Foreseeing from small pieces where a 2-RDM bound needs help: 6 electrons in 6 orbitals of the molecule CC=NF with its C1–C2–N–F dihedral at 95°

The molecule C₂H₄FN (SMILES CC=NF, with its heavy atoms numbered from the left), turned about its C2–N bond so that the dihedral C1–C2–N–F is 95° (from 180°). Bond lengths in Å: C1–C2 1.48; C2–N 1.26; C2–H8 1.09. We keep 6 electrons in 6 localized RHF/cc-pVDZ orbitals, and freeze the other 26. Filled in the mean field: 1 = σ(C1–C2), 2 = σ(C2–H8), 3 = π(C2–N). Empty: 4 = π*(C2–N), 5 = σ*(C2–H8), 6 = σ*(C1–C2).

H = Σ h_pq E_pq + ½ Σ (pq|rs)(E_pq E_rs − δ_qr E_ps), where E_pq = a_p†a_q + b_p†b_q, and a and b annihilate up and down electrons. Our bounds are for this finite model, defined by these rounded integrals, with h_pq = h_qp, (pq|rs) = (qp|rs) = (rs|pq) and all others zero. Repulsion integrals under 15 were replaced by their mean field. All energies are in millihartree.
h11 = −3021, h22 = −2953, h33 = −2370, h44 = −2391, h55 = −2030, h66 = −1975, h12 = −133, h13 = 81, h15 = −46, h16 = 338, h23 = −30, h25 = −338, h26 = 67, h34 = −243, h35 = −53, h36 = −42, h45 = 21, h46 = 55, h56 = −4
(11|11) = 722, (11|22) = 409, (11|33) = 339, (11|44) = 452, (11|55) = 414, (11|66) = 641, (22|22) = 713, (22|33) = 337, (22|44) = 449, (22|55) = 640, (22|66) = 407, (33|33) = 562, (33|44) = 471, (33|55) = 348, (33|66) = 338, (44|44) = 530, (44|55) = 447, (44|66) = 444, (55|55) = 630, (55|66) = 412, (66|66) = 624
(14|14) = 28, (15|15) = 19, (16|16) = 150, (24|24) = 35, (25|25) = 152, (26|26) = 19, (34|34) = 121, (45|45) = 26, (46|46) = 26, (56|56) = 22
(11|15) = −15, (11|16) = −19, (11|25) = 98, (11|26) = −33, (11|34) = 87, (11|35) = 19, (11|36) = 21, (22|12) = 18, (22|15) = 31, (22|16) = −97, (22|25) = 17, (22|34) = 87, (22|35) = 19, (33|16) = −63, (33|25) = 63, (33|34) = −88, (33|35) = −22, (33|45) = 18, (33|46) = 19, (33|56) = 31, (44|16) = −99, (44|25) = 105, (44|34) = 33, (44|56) = 18, (55|15) = 21, (55|16) = −102, (55|34) = 76, (55|35) = 20, (66|15) = −15, (66|25) = 100, (66|26) = −25, (66|34) = 79, (66|35) = 15, (66|36) = 19
(14|24) = 17, (14|46) = −24, (15|56) = −17, (16|25) = −41, (16|34) = −28, (23|24) = 16, (24|45) = 24, (25|34) = 31, (26|56) = 16, (34|35) = 20, (34|36) = 18

We want to raise a lower bound on the energy E of the lowest singlet. In a large molecule, trying every condition would be too slow. Can small pieces of it, as in the method of increments, tell us which to add? The variational 2-RDM (two-electron reduced density matrix) lower bound, or bootstrap, is a semidefinite program. Its unknowns are the one- and two-body moments (expectation values), and it minimizes ⟨H⟩ under conditions that the true state meets. The moments that it finds, the minimizer, need not be those of any state. They can be taken real, and averaged over spin rotations. We start with the sum rules ⟨N⟩ = 6, ⟨E_pq N⟩ = 6⟨E_pq⟩ and ⟨S²⟩ = 0, and with ⟨O†O⟩ ≥ 0 for every O that removes two electrons (the P condition), adds two (Q) or moves one (G). At each step we try several further conditions, and keep the cheapest that gains at least two thirds as much as the best.

For orbital 1, say, α1 = a1†a1, β1 = b1†b1, α1′ = 1 − α1, n1 = E11, m1 = 2 − n1, and z1 projects on zero occupation. A configuration lists the number of electrons in each orbital. The upper bound comes from a truncated configuration-interaction (CI) trial state, here multireference CISD (up to two electrons moved from 222000 or 220200), at −10405.731. Its main configurations, with their weights rounded down, are 222000 94.3%, 220200 3.2%, 202020 0.63%, 221100 0.56%, 022002 0.53%, 211110 0.10%. We build several such states with the help of full CI, which is affordable here, and pick one with a small error. Full CI also guides the search, by showing how much is left to gain. Numbers are computed in floating point unless they are called proved. Proved bounds are rounded outwards. Unproved energies and gains can be off by 1 in their last digit, as we round them so that they add up. Working uses the printed numbers, an expectation value given without working uses the unrounded moments, and a 0 may be a small number rounded.

We group each empty orbital with the filled one with which it has the largest exchange integral (pq|pq), which gives {1,6}, {2,5} and {3,4}. A piece is a few of these groups, with the other orbitals frozen at their mean-field occupations. P, Q and G are exact for two electrons or two holes, so the error starts with pairs of groups. We compare them with the lowest singlet of each such piece that has two to four empty orbitals.
piece | filled orbitals | largest integral that excites both | gap
{1,2,5,6} | σ(C1–C2) and σ(C2–H8) | (16|25) = −41 | 0.565
{1,3,4,6} | σ(C1–C2) and π(C2–N) | (16|34) = −28 | 0.962
{2,3,4,5} | σ(C2–H8) and π(C2–N) | (25|34) = 31 | 1.230
If these errors simply added, the whole bound's would be 2.757.

Step 1. P, Q and G give −10410.842, which leaves a gap of 5.111. We show a few of the moments, rounded, in units of 10⁻⁴. We mostly pick ones that differ a lot from the trial state's, or that a test below depends on.
moment | meaning | trial state | minimizer
z2 | σ(C2–H8) empty | 70 | 90
m1n6 | holes in σ(C1–C2) times electrons in σ*(C1–C2) | 240 | 310
m2m3 | holes in σ(C2–H8) times holes in π(C2–N) | 25 | 229
n4n5 | electrons in π*(C2–N) times electrons in σ*(C2–H8) | 26 | 230
E21² | a pair from σ(C1–C2) to σ(C2–H8) | 30 | 76
E61² | a pair from σ(C1–C2) to σ*(C1–C2) | −1465 | −1622
E31E32 | electrons from σ(C1–C2) to π(C2–N) and from σ(C2–H8) to π(C2–N) | 32 | 106
Against the trial state, the minimizer changes the terms of H that move no electrons by +8.40. Among the others, it saves most on moving a pair from σ(C1–C2) to σ*(C1–C2) (−2.35), then a pair from σ(C2–H8) to σ*(C2–H8) (−2.28), then two electrons from σ(C1–C2) and σ(C2–H8) to π*(C2–N) (−1.38).
With K = n4 + n5 + n6 electrons excited, ⟨K(K − 1)⟩/⟨K⟩ would be 1 for double excitations alone. It is 0.98 in the trial state and 1.64 in the minimizer, whose excitations come in larger bunches.

To find the numbered tests, we scan thousands of simple inequalities at the minimizer, and pick a few that it breaks, favouring short ones with a large estimated gain.

Erdahl's T2 condition is ⟨O†O + OO†⟩ ≥ 0 for any sum O of products of a creator followed by two annihilators. The three-body terms cancel.
(1) This tests the amplitude for moving two electrons from σ(C1–C2) and σ(C2–H8) to π(C2–N) with the T2 operators u = b2†a2a3, v = b5†a3a5 and w = b3†a1a2, writing (u,v) for ⟨u†v + vu†⟩.
(u,u) = ⟨α2β2′α3 + α2′β2α3′⟩ = ⟨β2′ − α2′β2′ + α2′α3′ − β2′α3′⟩ = 103 − 90 + 54 − 61 = 6
(v,v) = ⟨α3α5β5′ + α3′α5′β5⟩ = ⟨α5 − α3′α5 + α3′β5 − α5β5⟩ = 98 − 55 + 57 − 85 = 15
(w,w) = ⟨α1α2β3′ + α1′α2′β3⟩ = ⟨β3′ + α1′α2′ − α1′β3′ − α2′β3′⟩ = 411 + 22 − 41 − 61 = 331
(u,v) = ⟨a2†b5†b2a5⟩ = 10
(u,w) = ⟨a3†b3†b2a1⟩ = 53
(v,w) = 0
For O = 7u − 4v − w, (O,O) = 49(6) + 16(15) + 331 − 56(10) − 14(53) + 8(0) = −437, which is impossible. The trial state gives 316.

T1 is like T2, but for products of three annihilators.
(2) This tests the amplitude for moving a pair from σ(C1–C2) to σ(C2–H8) with the T1 operators u = a1b1a6 and v = a2b2a6.
(u,u) = ⟨α1β1α6 + α1′β1′α6′⟩ = ⟨α6 + α1′β1′ − α1′α6 − β1′α6⟩ = 82 + 77 − 81 − 73 = 5
(v,v) = ⟨α2β2α6 + α2′β2′α6′⟩ = ⟨α6 + α2′β2′ − α2′α6 − β2′α6⟩ = 82 + 90 − 19 − 23 = 130
(u,v) = ⟨a2†b2†b1a1⟩ = 38
For O = 4u − v, (O,O) = 16(5) + 130 − 8(38) = −94, which is impossible. The trial state gives 95.

Braces limit O to some orbitals. Doublet or quartet limits O to that spin. We can ask that a few orbitals have a positive reduced density matrix, with only the electron numbers and spins that the other orbitals can complete. Its higher moments are new unknowns, shared with any other condition on those orbitals.
A condition's cost is its number of Lagrange multipliers: one for an equation or inequality, and r(r + 1)/2 for each spin block with r rows, which makes 2034 for P, Q and G. Its gain is the rise in the bound when we add it and solve again. Its gain in its piece is defined in the same way, for the piece made of its own orbitals, with the conditions kept so far that lie there.
condition | cost | gain in its piece | gain
T1 on {1,2,5,6} | 220 | 0.540 | 0.706
T1 on {1,3,4,6} | 220 | 0.938 | 0.508
T1 on {2,3,4,5} | 220 | 1.203 | 0.823
quartet T2 on {1,3,4,6} | 300 | 0.938 | 0.572
density matrix of {1,2,5,6} | 860 | 0.565 | 1.958
density matrix of {2,3,4,5} | 860 | 1.230 | 1.168
We keep the density matrix of {1,2,5,6}, and the gap falls to 3.153.

Step 2.
moment | meaning | trial state | minimizer
m2m3 | holes in σ(C2–H8) times holes in π(C2–N) | 25 | 205
m2n4 | holes in σ(C2–H8) times electrons in π*(C2–N) | 46 | 226
n4n5 | electrons in π*(C2–N) times electrons in σ*(C2–H8) | 26 | 213
E52² | a pair from σ(C2–H8) to σ*(C2–H8) | −1601 | −1713
E42E23 | electrons from σ(C2–H8) to π*(C2–N) and from π(C2–N) to σ(C2–H8) | −1 | −29
⟨K(K − 1)⟩/⟨K⟩ is 1.46, against 0.98 in the trial state.

The negative eigenvalues of the whole T1 matrix, over spin orbitals, add up to −896 in those units, with most weight on products of the orbitals 245 (9%), 235 (8%), 146 (8%) and 234 (7%). Those of T2 add up to −4138, led by 4†35 (5%), 3†24 (4%), 4†34 (4%) and 4†25 (4%).

(3) This tests the amplitude for moving an electron from π(C2–N) to π*(C2–N) with the T2 operators u = b2†a2a3, v = b2†a2a4 and w = b4†a3a4.
(u,u) = ⟨α2β2′α3 + α2′β2α3′⟩ = ⟨β2′ − α2′β2′ + α2′α3′ − β2′α3′⟩ = 99 − 84 + 48 − 55 = 8
(v,v) = ⟨α2β2′α4 + α2′β2α4′⟩ = ⟨α2′ − α2′β2′ − α2′α4 + β2′α4⟩ = 99 − 84 − 54 + 59 = 20
(w,w) = ⟨α3α4β4′ + α3′α4′β4⟩ = ⟨α4 − α3′α4 + α3′β4 − α4β4⟩ = 425 − 410 + 366 − 377 = 4
(u,v) = ⟨−a4†a3α2′ + a4†a3β2′⟩ = −(−1) + 12 = 13
(u,w) = ⟨a2†b4†b2a4⟩ = −4
(v,w) = ⟨−a2†b4†b2a3⟩ = 13
For O = u − v + w, (O,O) = 8 + 20 + 4 − 2(13) + 2(−4) − 2(13) = −28, which is impossible. The trial state gives 26.6.

(4) This tests the amplitude for moving an electron from π(C2–N) to π*(C2–N) with the T1 operators u = a2b3a5, v = b2a4a5 and w = b2a4a6.
(u,u) = ⟨α2β3α5 + α2′β3′α5′⟩ = ⟨α5 + α2′β3′ − α2′α5 − β3′α5⟩ = 93 + 55 − 91 − 53 = 4
(v,v) = ⟨β2α4α5 + β2′α4′α5′⟩ = ⟨β2′ − β2′α4 − β2′α5 + α4α5⟩ = 99 − 59 − 81 + 51 = 10
(w,w) = ⟨β2α4α6 + β2′α4′α6′⟩ = ⟨β2′ − β2′α4 − β2′α6 + α4α6⟩ = 99 − 59 − 6 + 28 = 62
(u,v) = ⟨−a4†b2†b3a2⟩ = 13
(u,w) = 0
(v,w) = ⟨−a6†a5β2′ + a6†a5α4⟩ = −0 + 20 = 20
For O = 3u − 3v + w, (O,O) = 9(4) + 9(10) + 62 − 18(13) + 6(0) − 6(20) = −166, which is impossible. The trial state gives 184.

T2′ extends T2 by letting each of its two squares add its own single annihilators, on any of the same orbitals, to O.
condition | cost | gain in its piece | gain
T1 on {2,3,4,5} | 220 | 1.203 | 0.542
quartet T2 on {1,2,5,6} | 300 | 0.000 | 0.000
quartet T2 on {1,3,4,6} | 300 | 0.938 | 0.444
quartet T2 on {2,3,4,5} | 300 | 1.203 | 0.596
density matrix of {1,3,4,6} | 860 | 0.962 | 0.677
density matrix of {2,3,4,5} | 860 | 1.230 | 0.858
T2′ on {1,2,5,6} | 2928 | 0.000 | 0.000
We keep quartet T2 on {2,3,4,5}, and the gap falls to 2.557.

Step 3.
moment | meaning | trial state | minimizer
m1m3 | holes in σ(C1–C2) times holes in π(C2–N) | 27 | 145
m2n4 | holes in σ(C2–H8) times electrons in π*(C2–N) | 46 | 128
m2n5 | holes in σ(C2–H8) times electrons in σ*(C2–H8) | 286 | 319
n4n6 | electrons in π*(C2–N) times electrons in σ*(C1–C2) | 18 | 136
E61² | a pair from σ(C1–C2) to σ*(C1–C2) | −1465 | −1583
⟨K(K − 1)⟩/⟨K⟩ is 1.31, against 0.98 in the trial state.

(5) This tests the amplitude for moving an electron from σ*(C2–H8) to σ*(C1–C2) with the T1 operators u = a2a4a5, v = a2a5a6 and w = a2a4a6.
(u,u) = ⟨α2α4α5 + α2′α4′α5′⟩ = ⟨α2′ − α2′α4 − α2′α5 + α4α5⟩ = 94 − 31 − 85 + 25 = 3
(v,v) = ⟨α2α5α6 + α2′α5′α6′⟩ = ⟨α2′ − α2′α5 − α2′α6 + α5α6⟩ = 94 − 85 − 6 + 4 = 7
(w,w) = ⟨α2α4α6 + α2′α4′α6′⟩ = ⟨α2′ − α2′α4 − α2′α6 + α4α6⟩ = 94 − 31 − 6 + 33 = 90
(u,v) = ⟨a6†a4α2′ − a6†a4α5⟩ = −2 − 4 = −6
(u,w) = ⟨−a6†a5α2′ + a6†a5α4⟩ = −(−1) + 19 = 20
(v,w) = ⟨−a5†a4α2′ + a5†a4α6⟩ = −(−6) + (−1) = 5
For O = 4u + 2v − w, (O,O) = 16(3) + 4(7) + 90 + 16(−6) − 8(20) − 4(5) = −110, which is impossible. The trial state gives 83.

condition | cost | gain in its piece | gain
T1 on {2,3,4,5} | 220 | 0.000 | 0.018
quartet T2 on {1,2,5,6} | 300 | 0.000 | 0.000
quartet T2 on {1,3,4,6} | 300 | 0.938 | 0.532
density matrix of {2,3,4,5} | 860 | 0.027 | 0.262
T2′ on {1,2,5,6} | 2928 | 0.000 | 0.000
T2′ on {1,3,4,6} | 2928 | 0.962 | 0.631
The last addition has cut the gain of T1 on {2,3,4,5} from 0.542 to 0.018. We keep quartet T2 on {1,3,4,6}, and the gap falls to 2.025.

Step 4.
moment | meaning | trial state | minimizer
m1n4 | holes in σ(C1–C2) times electrons in π*(C2–N) | 53 | 137
m1n6 | holes in σ(C1–C2) times electrons in σ*(C1–C2) | 240 | 274
m2m3 | holes in σ(C2–H8) times holes in π(C2–N) | 25 | 104
n4n5 | electrons in π*(C2–N) times electrons in σ*(C2–H8) | 26 | 111
E61² | a pair from σ(C1–C2) to σ*(C1–C2) | −1465 | −1554
Against the trial state, the minimizer changes the terms of H that move no electrons by +5.57. Among the others, it saves most on moving a pair from σ(C1–C2) to σ*(C1–C2) (−1.33), then a pair from σ(C2–H8) to σ*(C2–H8) (−1.27), then an electron from π(C2–N) to π*(C2–N) (−0.82).
⟨K(K − 1)⟩/⟨K⟩ is 1.24, against 0.98 in the trial state.

The negative eigenvalues of T1 add up to −482, led by 235 (10%), 136 (9%), 146 (9%) and 245 (9%). Those of T2 add up to −2075, led by 4†34 (4%), 3†16 (4%), 4†25 (4%) and 4†16 (4%).

(6) This tests the amplitude for moving an electron from σ*(C2–H8) to σ*(C1–C2) with the T1 operators u = a1a4a6 and v = a1a4a5.
(u,u) = ⟨α1α4α6 + α1′α4′α6′⟩ = ⟨α1′ − α1′α4 − α1′α6 + α4α6⟩ = 86 − 33 − 73 + 21 = 1
(v,v) = ⟨α1α4α5 + α1′α4′α5′⟩ = ⟨α1′ − α1′α4 − α1′α5 + α4α5⟩ = 86 − 33 − 7 + 25 = 71
(u,v) = ⟨−a6†a5α1′ + a6†a5α4⟩ = −(−1) + 20 = 21
For O = 5u − v, (O,O) = 25(1) + 71 − 10(21) = −114, which is impossible. The trial state gives 82.

condition | cost | gain in its piece | gain
T1 on {1,2,5,6} | 220 | 0.000 | 0.000
T1 on {2,3,4,5} | 220 | 0.000 | 0.037
density matrix of {1,3,4,6} | 860 | 0.024 | 0.330
T2′ on {1,2,5,6} | 2928 | 0.000 | 0.000
T2′ on {1,3,4,6} | 2928 | 0.024 | 0.099
We keep the density matrix of {1,3,4,6}, and the gap falls to 1.695.

Step 5. The unit is now 10⁻⁵.
moment | meaning | trial state | minimizer
m2m3 | holes in σ(C2–H8) times holes in π(C2–N) | 247 | 937
m2n5 | holes in σ(C2–H8) times electrons in σ*(C2–H8) | 2856 | 3150
m3n5 | holes in π(C2–N) times electrons in σ*(C2–H8) | 296 | 961
n4n5 | electrons in π*(C2–N) times electrons in σ*(C2–H8) | 259 | 1000
E52² | a pair from σ(C2–H8) to σ*(C2–H8) | −16011 | −16753
⟨K(K − 1)⟩/⟨K⟩ is 1.14, against 0.98 in the trial state.

(7) This tests the amplitude for moving an electron from σ*(C2–H8) to σ*(C1–C2) with the T1 operators u = a2b3a5, v = a2b2a5 and w = a2b3a6.
(u,u) = ⟨α2β3α5 + α2′β3′α5′⟩ = ⟨α5 + α2′β3′ − α2′α5 − β3′α5⟩ = 870 + 255 − 839 − 249 = 37
(v,v) = ⟨α2β2α5 + α2′β2′α5′⟩ = ⟨α5 + α2′β2′ − α2′α5 − β2′α5⟩ = 870 + 766 − 839 − 736 = 61
(w,w) = ⟨α2β3α6 + α2′β3′α6′⟩ = ⟨α6 + α2′β3′ − α2′α6 − β3′α6⟩ = 744 + 255 − 57 − 110 = 832
(u,v) = ⟨−b3†b2α2′ + b3†b2α5⟩ = −71 + 28 = −43
(u,w) = ⟨a6†a5 − a6†a5α2′ − a6†a5β3′⟩ = −46 − (−18) − 114 = −142
(v,w) = ⟨a6†b3†b2a5⟩ = −51
For O = 5u + 3v + w, (O,O) = 25(37) + 9(61) + 832 + 30(−43) + 10(−142) + 6(−51) = −710, which is impossible. The trial state gives 1054.

condition | cost | gain in its piece | gain
quartet T2 on {1,2,5,6} | 300 | 0.000 | 0.000
density matrix of {2,3,4,5} | 860 | 0.027 | 0.327
T2′ on {1,3,4,6} | 2928 | 0.000 | 0.000
We keep the density matrix of {2,3,4,5}, and the gap falls to 1.368.

In one more step we solve with 4 conditions, but find none that narrows the gap, so we stop.

At four of the five steps, a condition with the largest gain in its piece also gained most in the whole. But at one of those steps it shared that largest gain with one that did worse in the whole. These five additions cost 3180. Leaving out each addition in turn would lose 1.487, 0.000, 0.000, 0.346 and 0.327. So quartet T2 on {2,3,4,5}, for one, could now be dropped. For comparison, P, Q and G would leave 1.296 with all of T1 at a cost of 2695, or 0.592 with all of T2′ at a cost of 30201.

For the conditions that we kept, the Lagrange multipliers write H as a constant plus terms with nonnegative expectation values (a sum-of-squares certificate, too long to print). Rounding them and the trial state, checking in exact arithmetic and rounding the result outwards proves −10407.100 ≤ E ≤ −10405.730.
Evaluating the certificate in the trial state shows where the remaining gap is, rounded so as to add up: 0.069 in P, 0.128 in Q, 0.646 in G, 0.144 in the density matrix of {1,2,5,6}, 0.225 in the density matrix of {1,3,4,6} and 0.156 in the density matrix of {2,3,4,5}. The other conditions have under 0.001 each. Full CI gives −10406.280, so 0.549 of the gap is the trial state's own error.